A moment bootstrap for the Hubbard model of poly(butadiynylene vinylidene)

An infinite chain of C6H2 units is modelled by one π orbital on each of the sites A, B, C, D, E, F (carbon). Each cell's bonds, with the far end's cell offset in brackets, are of four types:
  α: A–B, C–D, with t = 3
  β: E–F, with t = 2.6
  γ: B–C, with t = 2.2
  δ: D–E, E–A(1), with t = 2.2
Coordination numbers are 2 for A, B, C and D, 3 for E, and 1 for F.

  H = −Σ_bonds t T_ij + Σ_sites (U/2) q_i²,

with T_ij = Σ_σ (c†_iσ c_jσ + h.c.) and q_i = n_i − 1. Here U = 4. Energies are in eV. There is n = 1 electron per site, and e is the ground-state energy per site. Which families of operators raise the lower bound on e most?

Bounds on e are rounded outwards (lower ones down, upper ones up). Gaps and percentages come from the rounded bounds.

For any operators O_a, the matrix ⟨O_a† O_b⟩ is positive semidefinite. The expectation values (moments) of a ground state averaged over the symmetries of H, particle–hole included, obey this. So the least energy of all symmetric moments that do, and that have the given density, is a lower bound, which a sum of squares certifies. Sites are named by position, so B1 is site B of cell 1. The equations of motion
  [c↑(A1), H] = −2.2 c↑(E0) + 4(n↓(A1) − ½) c↑(A1) − 3 c↑(B1),
  [c↑(B0), H] = −3 c↑(A0) + 4(n↓(B0) − ½) c↑(B0) − 2.2 c↑(C0),
  [c↑(E0), H] = −2.2 [c↑(D0) + c↑(A1)] + 4(n↓(E0) − ½) c↑(E0) − 2.6 c↑(F0)
suggest which O to try.

Positive density matrices on single bonds, kept throughout, give e ≥ −4.16441. At that optimum the amplitudes g = ⟨c†_i↑ c_j↑⟩ around site E have Σg² = 3 × 0.4905² ≈ 0.722, above Pauli's limit ⟨n↑⟩(1 − ⟨n↑⟩) = 0.500 × 0.500 ≈ 0.250. Operators are taken from windows: those of radius 0 to 4, counted in bonds, around the site A0 hold 1, 3, 6, 8 and 10 sites. Taking as O every c_i and c†_i in the largest window gives −2.90883. That optimum has Σg² = 0.3324² + 2 × 0.2560² ≈ 0.242. The site is empty, spin up, spin down or doubly occupied with probabilities 0.063, 0.437, 0.437 and 0.063, for which Cauchy–Schwarz allows 0.437(√0.063 + √0.063)² ≈ 0.110, so no state has these moments. Adding b_iσ = (2n_i,−σ − 1)c_iσ gives −2.48097. With windows of radius 0, 1, 2, 3 and 4 this bound is −4.16441, −3.23655, −2.54578, −2.49055 and −2.48097.

Upper bounds come from trial states. Uncorrelated sites, filled at random so as to minimize just the on-site terms, have energy 0. A Hartree–Fock state with no appreciable local spins and about equal densities on equivalent sites gives e ≤ −2.28308. Matrix-product states of bond dimension 16, 40 and 100 give e ≤ −2.41032, −2.41365 and −2.41367. A gap is the distance from a lower bound to −2.41367, relative to the energy 2.41367 gained over the uncorrelated sites.

Each round now tries every remaining family and keeps the best. One-site operators fill the window of radius 3, and the others that of radius 2, which has 5 bonds. Here a pair i, j is a bond; a triple i, j, k is any three connected sites; l is two bonds from i; ñ_i = n_i − 1; S is the spin. Adjoints and all spin components are included. The 3-site ρ is the density matrix of the sites A0 B0 C0, C0 D0 E0, D0 E0 F0 and D0 E0 A1. A ground state also has ⟨[H, O]⟩ = 0, which is tried for number-conserving O of low degree whose equation needs no new moments. Each entry is the rise of the rounded lower bound, in percent of the distance 0.06730 from −2.48097 to the upper bound, and 0 stands for anything under 0.05.
family | new moments at first | round 1 | round 2 | round 3 | round 4 | round 5 | round 6
{n_i, n_i², S_i, c†_i c_j} | 103 | 0 | 0 | 4.0 | 0.2 | 0 | 0
{c_i c_i, c_i c_j} | 34 | 0 | 0 | 3.6 | 0.2 | 0.1 | 0
ñ_i c_j | 76 | 12.8 | 4.8 | 9.4 | kept | kept | kept
S_i c_j | 86 | 50.6 | kept | kept | kept | kept | kept
c†_i c_j c_j | 73 | 7.7 | 5.5 | 4.1 | 3.8 | kept | kept
{c†_i b_j, b†_i b_j} | 131 | 0 | 0 | 0 | 0 | 0 | 0
S_i b_j | 86 | 17.8 | 12.3 | 7.1 | 1.7 | 1.0 | 1.1
c†_i c_j c_k | 252 | 16.1 | 15.9 | kept | kept | kept | kept
c_i c_l | 26 | 0 | 0 | 0.1 | 0 | 0 | 0
ñ_i c_l | 80 | 6.6 | 2.2 | 6.2 | 2.8 | 1.9 | 1.2
3-site ρ | 140 | 8.6 | 3.0 | 5.8 | 0.4 | 0.3 | 0.4
⟨[H, O]⟩ = 0 | 0 | 0.6 | 0.7 | 4.0 | 1.8 | 2.4 | kept
Once c†_i c_j c_k is in, the gain from ñ_i c_l grows from 2.2% to 6.2%.

In the ladder each row adds to those above it. The last columns are some uncertified means at one optimum. Sums and limits use their unrounded values.
added | moments | largest matrix | seconds for this solve alone | lower bound | gap | T_ij on α | T_ij on β | T_ij on γ | T_ij on δ | S_i·S_j on γ | Σg² | its Cauchy–Schwarz limit
bonds only | 28 | 4 | <0.1 | −4.16441 | 73% | 1.962 | 1.962 | 1.962 | 1.962 | −0.448 | 0.722 | 0.241
c_i | 38 | 10 | <0.1 | −2.90883 | 21% | 1.439 | 1.329 | 1.174 | 1.024 | −0.563 | 0.242 | 0.110
b_i | 71 | 20 | <0.1 | −2.48097 | 2.8% | 1.590 | 1.517 | 0.837 | 0.787 | −0.288 | 0.221 | 0.231
S_i c_j | 157 | 30 | 0.1 | −2.44693 | 1.4% | 1.628 | 1.556 | 0.802 | 0.753 | −0.093 | 0.222 | 0.235
c†_i c_j c_k | 490 | 60 | 0.6 | −2.43623 | 0.93% | 1.637 | 1.562 | 0.789 | 0.748 | −0.090 | 0.222 | 0.235
ñ_i c_j | 616 | 70 | 0.8 | −2.42990 | 0.67% | 1.645 | 1.572 | 0.777 | 0.739 | −0.086 | 0.223 | 0.235
c†_i c_j c_j | 762 | 80 | 1 | −2.42736 | 0.57% | 1.649 | 1.577 | 0.770 | 0.735 | −0.085 | 0.223 | 0.236
⟨[H, O]⟩ = 0 | 762 | 80 | 1 | −2.42577 | 0.50% | 1.656 | 1.585 | 0.766 | 0.725 | −0.085 | 0.223 | 0.236
ñ_i c_l | 937 | 90 | 2 | −2.42496 | 0.47% | 1.658 | 1.587 | 0.760 | 0.724 | −0.083 | 0.223 | 0.236
all the others at once | 1513 | 100 | 5 | −2.42415 | 0.43% | 1.659 | 1.588 | 0.759 | 0.723 | −0.082 | 0.223 | 0.236
A spin with three neighbours has Σ_j S_i·S_j ≥ −1.25. In the row 'b_i', site E holds a spin with probability 0.638, which allows −0.798, yet the sum is −0.977. The later rows respect this to 0.01 at that site.

From the bound −2.42496 after round 6, leaving out c_i costs 0.04891; S_i c_j costs 0.00749; c†_i c_j c_k costs 0.00694; b_i costs 0.00641; ñ_i c_j costs 0.00351; c†_i c_j c_j costs 0.00198; ⟨[H, O]⟩ = 0 costs 0.00110; ñ_i c_l costs 0.00081.

The gap 0.01048 of the best bound splits among the terms of H by the difference of their uncertified means:
term | coefficient per site | mean in the bound | in the best trial state | part of the gap
q_i² on A and D | 2/3 | 0.37403 | 0.37635 | 0.0015
q_i² on B and C | 2/3 | 0.37689 | 0.37717 | 0.0002
q_i² on E | 1/3 | 0.38267 | 0.38244 | −0.0001
q_i² on F | 1/3 | 0.31008 | 0.33081 | 0.0069
T_ij on α bonds | −1 | 1.65908 | 1.68000 | −0.0209
T_ij on β bonds | −13/30 | 1.58802 | 1.63310 | −0.0195
T_ij on γ bonds | −11/30 | 0.75895 | 0.71569 | 0.0159
T_ij on δ bonds | −11/15 | 0.72296 | 0.68683 | 0.0265

Result: −2.42415 ≤ e ≤ −2.41367 eV, a gap of 0.43%. The best mean-field energy found, −2.28308, is too high by 0.13059 to 0.14107.